Is there a gap in a qutrit chain with the moves 01 ↔ 02, 11 ↔ 22 and 12 ↔ 21?

Each site of an infinite chain has the states |0⟩, |1⟩, |2⟩, and H = Σhᵢ, where hᵢ acts on 2 consecutive sites as 2P₁ + 3P₂ + P₃ + P₄, with orthogonal projectors on
P₁: |01⟩ − |02⟩
P₂: 3|11⟩ − |22⟩
P₃: 3|12⟩ + 2|21⟩
P₄: |10⟩
Bound Δ, the infimum of the positive spectrum over all finite defects and domain walls between zero-energy states.

All bounds are rounded outwards (lower ones down, upper ones up). The percentage width comes from the printed bounds, as does the percentage after “at least”, which is rounded down.

The moves conserve the count N(1) + N(2). Up to period 3, the repeating pattern on which no term acts is 0.

Upper bounds. H maps a finite defect in such patterns only to other shapes and positions of it, and any positive level among these is at least Δ. A search of hundreds of defects for low levels gave these examples:
- …000 101 000…, …000 201 000…, …000 102 000… and …000 202 000… form a closed class, which stays in place. On it H = [[4,−1,−1,0], [−1,3,0,−1], [−1,0,3,−1], [0,−1,−1,2]]. Here the lowest level is 3 − √5 ≤ 0.7640.
- …000 1 000… and …000 2 000… form a closed class, which stays in place. On it H = [[2,−1], [−1,1]]. Here the lowest level is (3 − √5)/2 ≤ 0.3820.
- …000 11 000…, …000 21 000…, …000 22 000… and …000 12 000… form a closed class, which stays in place. On it 130H = [[611,−130,−117,0], [−130,300,0,60], [−117,0,169,−130], [0,60,−130,220]]. Here the lowest level is at most 0.3542, a root of 130x⁴ − 1300x³ + 4029x² − 4336x + 1086.

On 3 sites, h₁+h₂ splits the strings on which it acts into connected classes:
001 002 (and 1 more with this spectrum): [[1,−1], [−1,1]], eigenvalues 0, 2
010 020: [[2,−1], [−1,1]], characteristic polynomial x² − 3x + 1, eigenvalues (3 − √5)/2, (3 + √5)/2
011 012 021 022: [[481,0,−130,−117], [0,220,60,−130], [−130,60,170,0], [−117,−130,0,169]]/130, characteristic polynomial 130x⁴ − 1040x³ + 2470x² − 1820x + 363, eigenvalues 0.322, 0.778, 2.59, 4.31
100: 1
101 102: [[2,−1], [−1,2]], eigenvalues 1, 3
110 220: [[37,−9], [−9,3]]/10, characteristic polynomial 10x² − 40x + 3, eigenvalues (20 − √370)/10, (20 + √370)/10
111 122 212 221: [[702,−117,0,−117], [−117,129,60,0], [0,60,130,60], [−117,0,60,79]]/130, eigenvalues 0.0179, 0.814, 1.43, 5.73
112 121 211 222: [[441,60,0,−117], [60,130,60,0], [0,60,391,−117], [−117,0,−117,78]]/130, eigenvalues 0.0104, 0.939, 3.16, 3.89
120 210: [[9,6], [6,17]]/13, characteristic polynomial 13x² − 26x + 9, eigenvalues (13 − 2√13)/13, (13 + 2√13)/13

Lower bounds. Let εₘ be the least nonzero level of m consecutive terms with open ends. Terms more than 1 apart commute, so their products are ≥ 0, and ‖h‖ ≤ 3. Squaring the block and adding its translates, as Knabe did, then gives Δ ≥ (mεₘ − 3)/(m − 1), which no length below makes positive. More flexibly, a semidefinite program makes Σᵢⱼhᵢhⱼ/(m − |i − j|) − γΣhᵢ/m + Y⊗1 − 1⊗Y ≥ 0 on the block, where Y acts on the excited states of m − 1 terms, within each class of strings that they connect. Over all translates Y cancels and only distant products are missing, so H² ≥ γH and Δ ≥ γ.
m | largest matrix | εₘ ≥ | in the class of | unknowns in Y | γ | seconds
2 | 4 | 0.0103 | 112 | 4 | fails (≈ −2.6) | 0.02
3 | 8 | 0.0232 | 1111 | 45 | 0.0466 | 0.1
4 | 16 | 0.0373 | 11112 | 222 | 0.0851 | 0.3
5 | 32 | 0.0517 | 111111 | 1053 | 0.115 | 1
6 | 64 | 0.0661 | 1111112 | 5046 | 0.143 | 38
7 | 128 | 0.0764 | 11000000 | – | not run | 0.6

What mattered at m = 5. Each version of that inequality is limited by a worst block state (uncertified), whose products at distance 0, 1, … add up to about the best γ, in units of its energy. With Y = 0 it has 28, 72, ≈0, ≈0, ≈0% of its energy on successive terms (averaged over degenerate states), whereas Y forces equal shares.
version | % of its energy in the leading parts of h | products by distance | γ
Y = 0 | P₄: 72, P₂: 28 | 1.562, −1.847, ≈0, ≈0, ≈0 | none
no products beyond distance 1 | P₃: 46, P₁: 31, P₄: 13, P₂: 10 | 1.507, −1.529 | none
full | P₃: 98, P₂: 2 | 1.045, −1.008, 0.018, 0.041, 0.018 | 0.115

So 0.143 ≤ Δ ≤ 0.3542, a width of 60% of the upper bound. The level ε₇ ≤ 0.0765, with 24, 76, ≈0, ≈0, ≈0, ≈0, ≈0% of its energy on successive terms (averaged over its degenerate states), lies at least 46% below Δ: the ends put it inside the bulk gap.